Lowest energy at 3 flux quanta per cell in a rectangular lattice with plane group p2mm

A spinless charge in the infinite plane has H = (−i∇ − A)² + V, with

V = 0.2 C₁ + 0.1 C₂
C₁ = cos y
C₂ = cos x cos 2y

The coordinates are the phases bᵢ·r of the cell's reciprocal basis, so ∇² = ∂x² + 0.75∂y², with energies in units of ħ²b₁²/2m. Reciprocal vectors G = (h, j) have integer entries, and |G|² = h² + 0.75j². Lengths are in units of 1/b₁. The field B = curl A is uniform, and B times the cell's area is 2π × 3. Bound the bottom E₀ of the spectrum.

Bounds are rounded outwards (lower ones down, upper ones up) unless marked ≈, and the factors exp(−X/2) and √(1 − exp(−X)) below are rounded up. Percentages come from the printed numbers.

The cell's area is 4π²/√0.75, so B ≈ 0.4134967, and without V the Landau levels are (2n + 1)B. Term by term, V ≥ v = −(0.2×1 + 0.1×1) = −0.3. Hence E₀ ≥ B + v ≥ 0.113. By the diamagnetic inequality, E₀ is also at least its value with no field, which plane waves put above −0.027. To mix the two, let K = (−i∇ − A)² ≥ B and write H = 0.9K + (0.1K + V). The bracket is at least the bottom of −0.1∇² + V, which plane waves put above −0.130. So E₀ ≥ 0.9B − 0.130 ≥ 0.242, better than either.

Let P project on the lowest Landau level. It turns a wave exp(iG·r) into exp(−X/2) times a unitary, with X = |G|²/2B. These are the waves of V and V²:

wave | G² | sum of coefficients' sizes ≤ | X | exp(−X/2) ≤
C₁ | 0.75 | 1 | 0.907 | 0.636
C₂ | 4 | 1 | 4.837 | 0.090
C₃ = cos x cos y | 1.75 | 1 | 2.116 | 0.348
C₄ = cos 2y | 3 | 1 | 3.628 | 0.164
C₅ = cos 2x | 4 | 1 | 4.837 | 0.090
C₆ = cos x cos 3y | 7.75 | 1 | 9.37 | 0.010
C₇ = cos 4y | 12 | 1 | 14.5 | 0.001
C₈ = cos 2x cos 4y | 16 | 1 | 19.3 | 0.001

So ‖PVP‖ ≤ 0.2×0.636 + 0.1×0.09 = 0.1362. Each wave leaks out of the level with amplitude √(1 − exp(−X)), so the squared coupling to higher levels is at most (0.2×0.773 + 0.1×0.997)² ≤ 0.0647. It's also at most ‖PV²P‖, and
V² = 0.0225 + 0.02 C₃ + 0.02 C₄ + 0.0025 C₅ + 0.02 C₆ + 0.0025 C₇ + 0.0025 C₈
makes that at most 0.0225 + 0.02×0.348 + 0.02×0.164 + 0.0025×0.09 + 0.02×0.01 + 0.0025×0.001 + 0.0025×0.001 ≤ 0.0332. The two blocks of H are at least B − 0.1362 ≥ 0.2772 and 3B + v ≥ 0.9404. The 2×2 matrix with that diagonal and squared coupling 0.0332 gives E₀ ≥ 0.230, which is no improvement. From above, the level's Gaussian state damps each wave by exp(−X). Centred at (1, 1)π, where C₁ ≈ −1.00 and C₂ ≈ −1.00, it gives E₀ ≤ 0.332.

The unitaries for (1, 0) and (0, 1) commute up to exp(±2πi × 1/3), so they reduce to 3×3 clock and shift matrices, times phases exp(iθ₁) and exp(iθ₂). Now let P keep N levels. At each θ, Ritz's method gives an upper bound. Any E < (2N + 1)B + v is a lower one if no eigenvalue falls below it on subtracting [PV²P − (PVP)²]/[(2N + 1)B + v − E] (Schur). The best state's energy is stationary in θ, so a grid of half-spacing δ misses it by at most ½Σ|V(G)|(|h| + |j|)²δ² ≈ 0.550δ², an allowance that the lower bounds include.

N | (2N + 1)B + v | E₀ ≥ | E₀ ≤ | width/(B − E₀) | allowance for θ | time
1 | 0.94 | 0.271 | 0.287 | 12% | 0.00021 | 0.4 s
2 | 1.77 | 0.2798 | 0.2864 | 5.0% | 2.3×10⁻⁵ | 1.3 s
4 | 3.42 | 0.28150 | 0.28234 | 0.64% | 2.3×10⁻⁵ | 1.4 s
8 | 6.73 | 0.281721 | 0.281814 | 0.071% | 2.3×10⁻⁵ | 2.7 s
20 | 16.65 | 0.281728 | 0.281752 | 0.018% | 2.3×10⁻⁵ | 6.9 s

So 0.281728 ≤ E₀ ≤ 0.281752, and the lattice lowers the energy by between 0.131744 and 0.131769. The lowest level's upper bound alone finds 96% of the proved 0.131744. At other fields:

flux quanta | B | E₀ | B − E₀
0 | 0 | [−0.027, −0.026] | [0.026, 0.027]
2 | 0.2757 | [0.164, 0.166] | [0.109, 0.112]
3 | 0.4134967 | [0.281728, 0.281752] | [0.131744, 0.131769]
6 | 0.82699 | [0.663, 0.664] | [0.162, 0.164]